He⁺ in a hard sphere with a square-planar field

In atomic units and without spin, H = ½p² − 2/r + 30(x⁴ − 6x²y² + y⁴) in the continuum ball r < 1, with ψ = 0 at its wall. Enclose E, the lowest level with L_z ≡ 2 mod 4, even parity in y and odd parity in z. Levels are counted within that sector.

Bounds are rounded outwards (lower ones and floors down, upper ones up). Gaps come from the printed numbers.

Split off U = 30(x⁴ − 6x²y² + y⁴), which is at least −30 in the ball. The rest separates, and local energies bound its first levels:
level | orbital (m) | at least | with U = −30
1 | 4f (2) | 21.36 | −8.64
2 | 6h (2) | 40.98 | 10.98
3 | 5f (2) | 50.52 | 20.52
4 | 8k (2) | 65.30 | 35.30
5 | 8k (6) | 65.30 | 35.30
6 | 7h (2) | 80.74 | 50.74

Try f = r³(1 − r)Y(3, 2), where Y(ℓ, m) are normalized spherical harmonics with Condon–Shortley signs, taken real and going as cos mφ.
  (x⁴ − 6x²y² + y⁴)Y(3, 2) = r⁴[(8/33)Y(3, 2) − (16√11/429)Y(5, 2) + (4√858/429)Y(7, 6) + (0.022839)Y(7, 2)], and ⟨r⁴⟩ = 33/91.
With ⟨½p²⟩ = 55/2 and ⟨1/r⟩ = 11/8, E ≤ 27.5 − 2.75 + 240/91 ≤ 27.39, and the variance is 442.1. Temple's bound E ≥ ⟨H⟩ − variance/(ρ − ⟨H⟩) needs a floor ρ under level 2 but above ⟨H⟩, and 10.98 is too low.

To raise it, replace U by sU − 30(1 − s), so that every level rises with s. A floor ρ for one level then stays valid at larger s. There, each negative root of (H − ρ)v = μ(H − ρ)²v in a basis gives a floor ρ + 1/μ for one of the levels below (Lehmann). With 100 polynomials, and each s chosen beforehand from their Ritz values:
s | floor used | new floors, from level 1 | seconds, given the matrices
0.45 | 50.74 for level 6 | 5.66, 25.32, 34.69, 48.61, 49.96 | 0.005
0.85 | 48.61 for level 4 | 18.30, 37.93, 47.16 | 0.004
1 | 47.16 for level 3 | 23.02, 42.64 | 0.004
With ρ = 42.64 as the floor for level 2, the single function f gives E ≥ 27.387 − 442.1/15.25 ≥ −2. Two orthogonal functions, each normalized, do better:
function | row of H | row of H² | coefficient
r³(1 − r)Y(3, 2) | 27.3874, 13.3421 | 1192.148, 2274.373 | 15
r³(1 − r)(r − 3/4)Y(3, 2) | 13.3421, 66.2696 | 2274.373, 8704.475 | −4
That mixture has ⟨H⟩ ≈ 5621.4266/241 ≈ 23.3254, ⟨H²⟩ ≈ 134580.14/241 ≈ 558.424 and variance 14.3, so 22.58 ≤ E ≤ 23.33.

Lehmann's lower bound is Temple's for the best mixture. Here it and Ritz's upper bound use polynomials in r, x, y and z that vanish at the wall, and Δ ≈ 19.6 is the distance to level 2.
degree | functions | Lehmann from 42.64 | Ritz | gap/Δ | seconds, given the matrices
4 | 1 | −2 | 28 | 1.5 | 0.003
5 | 2 | 22.58 | 23.25 | 0.034 | 0.003
6 | 4 | 22.78 | 23.19 | 0.021 | 0.003
7 | 6 | 22.89 | 23.16 | 0.014 | 0.003
8 | 10 | 22.95 | 23.07 | 0.0061 | 0.004
10 | 20 | 23.0209 | 23.0249 | 2.0e-4 | 0.004
12 | 35 | 23.02366 | 23.02441 | 3.8e-5 | 0.004
14 | 56 | 23.024166 | 23.024180 | 7.1e-7 | 0.005
The first floor, 10.98, is below E itself.

The best function has ⟨x⁴ − 6x²y² + y⁴⟩ ≈ 0.0483 (f has 0.0879), and its largest weights are 0.99491 on Y(3, 2), 0.00299 on Y(7, 6), 0.00209 on Y(5, 2), 5.9e-6 on Y(11, 10) and 3.3e-6 on Y(7, 2) (uncertified).

Scaling the applied field:
factor | steps in s | level 2's floor before | after | lower | upper
0.1 | 1 | 37.98 | 41.18 | 21.5543 | 21.5544
0.3 | 1 | 31.98 | 41.08 | 21.9116 | 21.9117
0.7 | 2 | 19.98 | 42.22 | 22.5722 | 22.5723
1 | 3 | 10.98 | 42.64 | 23.0241 | 23.0242
1.3 | 4 | 1.98 | 43.00 | 23.4416 | 23.4417